A one-dimensional cluster A₂BC with contact forces

The real line holds two bosons A of mass 2, one particle B of mass 5 and a fixed centre C. H = Σpᵢ²/2mᵢ + Σgᵢⱼδ(xᵢ − xⱼ) over six pairs (ħ = 1), where g(AA) = −1, g(AB) = −3, g(AC) = 1 and g(BC) = −1. Is A₂BC stable, and where is the bottom E of its spectrum?

Decimal bounds are rounded outwards (lower ones down, upper ones up). Percentages come from the printed bounds.

A pair of reduced mass μ has the cusp exp(−κ|x|), with κ = −μg: κ(AA) = 1 × 1 = 1, κ(AB) = 3 × 10/7 = 30/7, κ(AC) = −1 × 2 = −2 and κ(BC) = 1 × 5 = 5. So A₂ is bound at −½ × 1 × 1 = −1/2, AB is bound at −½ × 30/7 × 3 = −45/7 and BC is bound at −½ × 5 × 1 = −5/2.

Share each particle's kinetic energy equally among its attractive pairs (two for A, three for B), which then have reduced masses μ(AA) = 2, μ(AB) = 60/19 and μ(BC) = 15. Dropping the AC repulsion leaves E ≥ −Σμg²/2 = −1403/38 ≥ −36.9211.

Barta: E is at least the least Hψ/ψ of any positive ψ. The product ψ of the six cusps cancels every δ, and decays in each gap at the rate a = Σκ of the pairs spanning it. With vᵢ = −∂ᵢ ln ψ/mᵢ, the six orderings up to reflection have
ordering | a | v | Hψ/ψ = −Σ½mv² | probability, rounded to sum to 1
AABC | 23/7, 32/7, 1 | −23/14, −9/14, 5/7, 0 | −529/196 − 81/196 − 125/98 = −215/49 | 0.5082
AACB | 23/7, 32/7, 95/7 | −23/14, −9/14, 0, 19/7 | −529/196 − 81/196 − 1805/98 = −1055/49 | 0.0375
ABAC | 23/7, 58/7, 1 | −23/14, −1, 51/14, 0 | −529/196 − 5/2 − 2601/196 = −905/49 | 0.2804
ABCA | 23/7, 58/7, 23/7 | −23/14, −1, 0, 23/14 | −529/196 − 5/2 − 529/196 = −387/49 | 0.0853
ACAB | 23/7, 58/7, 95/7 | −23/14, 0, −37/14, 19/7 | −529/196 − 1369/196 − 1805/98 = −1377/49 | 0.0207
BAAC | 95/7, 58/7, 1 | −19/7, 37/14, 51/14, 0 | −1805/98 − 1369/196 − 2601/196 = −1895/49 | 0.0679
The least value, in BAAC, proves E ≥ −1895/49 ≥ −38.6735. The probabilities go as 1/Πa, and averaging with their unrounded values gives E ≤ −12.0955.

The v need not be a gradient. Squaring ∂ᵢ + mᵢvᵢ proves E ≥ −max Σ½mv² whenever the separation speeds of two neighbours, before and after their exchange, add up to at least −2g: 2 for AA, 6 for AB, −2 for AC and 2 for BC. The centre C keeps v = 0. The optimum rounds to this, with v reversed and negated in mirror images.
ordering | v | Σ½mv²
AABC | −3.3, −2.3, 0.56, 0 | 16.964
AACB | −0.5, 0.5, 0, 2.56 | 16.884
ABAC | −2.76, −0.1, 3.04, 0 | 16.8842
ABCA | −3.46, −1.04, 0, 1.23 | 16.1885
ACAB | −1.04, 0, −1.41, 2.24 | 15.6137
BAAC | −1.71, 1.63, 2.63, 0 | 16.88405
In ABAC, for instance, AB has 2.66 + 3.34 = 6 with BAAC, BA has 3.14 + 2.86 = 6 with AABC and AC has −3.04 + 1.23 = −1.81 with ABCA. Hence E ≥ −16.964.

For an upper bound, let the rate in a gap depend freely on the two groups that it separates: a = 5.4 for A–ABC, 8.4 for B–A₂C, 0.01 for C–A₂B, 8.4 for A₂–BC and 5.4 for AB–AC.
ordering | probability | v | Σ½mv² | contacts Σga
AABC | 0.2808 | −2.7, −1.5, 1.678, 0 | 16.58 | −5.4 − 25.2 − 0.01 = −30.61
AACB | 0.0003 | −2.7, −1.5, 0, 1.68 | 16.60 | −5.4 + 8.4 − 8.4 = −5.4
ABAC | 0.4368 | −2.7, 0, 2.695, 0 | 14.55 | −16.2 − 16.2 + 0.01 = −32.39
ABCA | 0.0008 | −2.7, 0, 0, 2.7 | 14.58 | −16.2 − 5.4 + 5.4 = −16.2
ACAB | 0.0005 | −2.7, 0, −1.5, 1.68 | 16.60 | 5.4 + 5.4 − 25.2 = −14.4
BAAC | 0.2808 | −1.68, 1.5, 2.695, 0 | 16.57 | −25.2 − 5.4 + 0.01 = −30.59
The unrounded entries give E ≤ −15.6635, and sums of 3, 8 and 24 such functions, with identical particles told apart and then symmetrized, give −15.6691, −15.6726 and −15.6810 (0.96 s).

Against E ≤ −15.6810, relative gaps are 135% for shared kinetic energy, 147% for Barta and 7.8% for the unrounded v, whose bound is −16.9011 (10 ms). Dropping the AC repulsion lowers that to −19.357.

The same bound on the fragments gives thresholds of at least −15.6980 for C + A₂B, at least −8.1442 for A + ABC, −45/7 for AB + AC, −3 for A₂ + BC and at least −0.5001 for B + A₂C. The upper bound is not below the value for C + A₂B, so stability is left open.